Two electrons in a box with two barriers, in one dimension

Two electrons (ħ = m = 1) move in the continuum between hard walls at x = ±6, in the potential v(x) = 0.5χ[−2.25, −1.75] + 2χ[1.5, 2.5], where χ is 1 on its interval and 0 elsewhere. They have the softened Coulomb repulsion w(r) = 1/√(r² + 0.0625). E is the lowest singlet, and E′ the lowest triplet.

Bounds, including those on w, one-electron levels and Onsager's cost, are rounded outwards (lower ones down, upper ones up). Tabulated gaps come from the printed numbers.

The lowest one-electron levels are:
orbital | free wavenumber | energy to first order in v | certified at least
1 | (1/12)π | 0.034 + 0.280 | 0.129
2 | (1/6)π | 0.137 + 0.277 | 0.290
3 | (1/4)π | 0.308 + 0.017 | 0.322
4 | (1/3)π | 0.548 + 0.266 | 0.745
5 | (5/12)π | 0.857 + 0.259 | 1.139
Dropping w gives E ≥ 2 × 0.129 = 0.258, and w ≥ w(12) ≥ 0.083 raises that to 0.341.

Onsager: w is positive definite, so the two electrons with countercharges 0.2 and 0.1 at −3 and 4 have energy ≥ 0, self-terms included. In place of their repulsion, v gains 0.2w(|x + 3|) + 0.1w(|x − 4|), at a cost of ½(2 + 0.2² + 0.1²)w(0) + 0.02w(7) ≤ 4.103. The new levels give E ≥ 2 × 0.307 − 4.103 = −3.489, worse than dropping w.

A preliminary trial state gives E ≤ 0.61. Bazley's inequality w ≥ P[P(w + c)⁻¹P]⁻¹P − c holds for any projection P and shift c > 0. If P keeps the orbital products with energy under the cutoff 0.61 + c, all others stay at or above 0.61, and a finite matrix gives the bound. For the orbitals (1,1) alone, ⟨w⟩ ≈ 1.011 would become 1/0.7184 − 0.7 ≈ 0.692 at c = 0.7. The cutoff 1.31 keeps ten singlets and gives 0.603. The best trial state's main configurations in the first eight orbitals have these uncertified weights.
orbitals | energy | in that matrix's lowest state | in the best trial state
(1,2) | 0.129 + 0.290 = 0.419 | 0.4912 | 0.4903
(1,3) | 0.129 + 0.322 = 0.451 | 0.4035 | 0.4043
(2,2) | 2 × 0.290 = 0.580 | 0.0638 | 0.0641
(1,1) | 2 × 0.129 = 0.258 | 0.0263 | 0.0258
(3,3) | 2 × 0.322 = 0.644 | 0.0142 | 0.0143
(2,3) | 0.290 + 0.322 = 0.612 | 0.0005 | 0.0005
(1,5) | 0.129 + 1.139 = 1.268 | 0.0005 | 0.0005
all others | – | under 0.0005 | 0.0002

Rayleigh–Ritz gives upper bounds, and gaps are relative to w's effect, 0.345.
c | cutoff | states | lower | upper | gap | time
0.7 | 1.31 | 10 | 0.60328 | 0.60373 | 0.13% | 40 ms
3 | 3.61 | 34 | 0.603348 | 0.603383 | 0.010% | 40 ms
10 | 10.61 | 116 | 0.603352 | 0.603375 | 0.0067% | 60 ms
30 | 30.61 | 341 | 0.603352 | 0.603375 | 0.0067% | 0.16 s
At the fixed cutoff 10.61, c = 0.5 gives 0.603346, c = 5 gives 0.603351, c = 10 gives 0.603352 and c = 11 gives only the omitted states' 10.61 − 11 = −0.39. Altogether 0.603352 ≤ E ≤ 0.603375. Even without w, the enclosures of the orbital energies would leave a gap of 1.6×10⁻⁵.

The same method encloses the other state.
state | bound without w | main orbitals and weight | lower | upper | minus E
lowest triplet | 0.419 | (1,2), 62% | 0.603494 | 0.603516 | [0.000119, 0.000164]

Other repulsions give:
w | E | E′ − E (≥ 0 by Lieb–Mattis)
0.1/√(r² + 0.0625) | [0.34909, 0.34913] | [0.09490, 0.09497]
0.25/√(r² + 0.0625) | [0.44745, 0.44750] | [0.02716, 0.02725]
0.5/√(r² + 0.0625) | [0.51851, 0.51855] | [0.00167, 0.00174]
1.5/√(r² + 0.0625) | [0.68125, 0.68128] | [0, 0.00005]